Delsarte–Yudin bounds for 49 pure states on ℂP² with the flat-topped repulsion exp(−(r/0.6)⁴)

N = 49 pure states of a system with 3 levels act as classical particles. Unit vectors x and y have the distance r = √(1 − |⟨x,y⟩|²). The energy E sums exp(−(r/0.6)⁴) over all 1176 pairs, and E₀ is its minimum. Particles may coincide.

Bounds are rounded outwards (lower ones down, upper ones up). Gaps and the slack on the trial come from the printed bounds, and shares of the slack are rounded so that they add up.

Write exp(−(r/0.6)⁴) as f(t), with t = |⟨x,y⟩|². The zonal polynomials of ℂP² are P₁ = (3t − 1)/2, P₂ = (10t² − 8t + 1)/3, P₃ = (35t³ − 45t² + 15t − 1)/4, P₄ = (126t⁴ − 224t³ + 126t² − 24t + 1)/5, P₅ = (462t⁵ − 1050t⁴ + 840t³ − 280t² + 35t − 1)/6, … By the addition theorem, each structure factor S_k = 1 + (2/49) Σ_pairs P_k(t) is a sum of squares. For h = Σ c_k P_k,
E = 1200.5 c₀ − 24.5 h(1) + Σ_pairs (f − h) + 24.5 Σ_(k≥1) c_k S_k,
so E₀ ≥ 1200.5 c₀ − 24.5 h(1) if h ≤ f and c₁, c₂, … ≥ 0. Numerically f = 0.130 + 0.541 P₁ + 0.544 P₂ + 0.0726 P₃ − 0.200 P₄ − 0.119 P₅ + 0.00272 P₆ + … The negative P₄ term rules out h = f.

Linear programs find h, and interval arithmetic proves h ≤ f. The dual optimum (uncertified) gives a particle w partners at each contact point t, and its first negative S_k shows the least degree worth trying next.
degree | t (w) with w ≥ 0.01 | f(t) | lower bound | next S_k ≤ −0.002 (k ≤ 20) | seconds
1 | 0.319 (48) | 0.028 | 32.9 | S₂ = −7.6 | 0.04
2 | 0 (15), 0.462 (32.9), 1 (0.14) | 0.0004, 0.107, 1 | 90.19 | S₃ = −4.5 | 0.04
3 | 0 (12.3), 0.4 (34), 1 (1.7) | 0.0004, 0.062, 1 | 94.16 | S₅ = −0.39 | 0.04
5 | 0.006 (12.7), 0.403 (33.6), 1 (1.7) | 0.0005, 0.064, 1 | 94.47 | – | 0.04

The best of 300 descents puts the particles on 18 sites, to within r = 0.02: 13 sites holding 3 and 5 sites holding 2. Between sites t runs from 2×10⁻⁵ to 0.512. Its S_k start 0.0046, 0.031, 0.64, 7.3, 0.33, 3.0. Its verified energy gives 94.47 ≤ E₀ ≤ 97.96. Random positions average 152.34, so the correlation energy (the amount that the upper bound saves) is 54.38. Relative to the correlation energy, the gap is 120% at degree 1, 14% at 2, 7.0% at 3 and 6.4% at 5.

A short certificate is exactly
h = 0.0987 + 0.431 P₁ + 0.402 P₂ + 0.068 P₃,
with h ≤ f proved on 11 subintervals. It has h(1) = 0.9997 against f(1) = 1, so E₀ ≥ 93.99. Its slack on the trial is 3.97. From unrounded values, the S_k supply 35.9% of that, including S₂ (7.7%) and S₃ (27.0%). The table shares out the rest, assigning the trial's pairs to the nearest local minimum of f − h.
t | P₁, P₂, P₃ | f | h | pairs | share of slack
0 | −0.5, 0.333, −0.25 | 0.0004 | 0.0002 | 291 | 11.4%
0.4 | 0.1, −0.2, 0.01 | 0.0622 | 0.0621 | 841 | 52.4%
1 | 1, 1, 1 | 1.0000 | 0.9997 | 44 | 0.3%

The same h gives E₀ ≥ 0.04935N² − 0.49985N for every N.
N | lower | trial's sites × occupancy | upper
47 | 85.52 | 11×3 + 7×2 | 89.30
48 | 89.70 | 12×3 + 6×2 | 93.59
49 | 93.99 | 13×3 + 5×2 | 97.96
50 | 98.38 | 1×4 + 12×3 + 5×2 | 102.94
51 | 102.86 | 15×3 + 3×2 | 107.09

Must particles come close? If all pairs have r ≥ r₀, h ≤ f is only needed there, and degree 20 gives E ≥ 94.81 for r₀ = 0.05, E ≥ 95.81 for r₀ = 0.1 and E ≥ 99.72 for r₀ = 0.2. The last exceeds the upper bound, so every ground state has a pair with r < 0.2.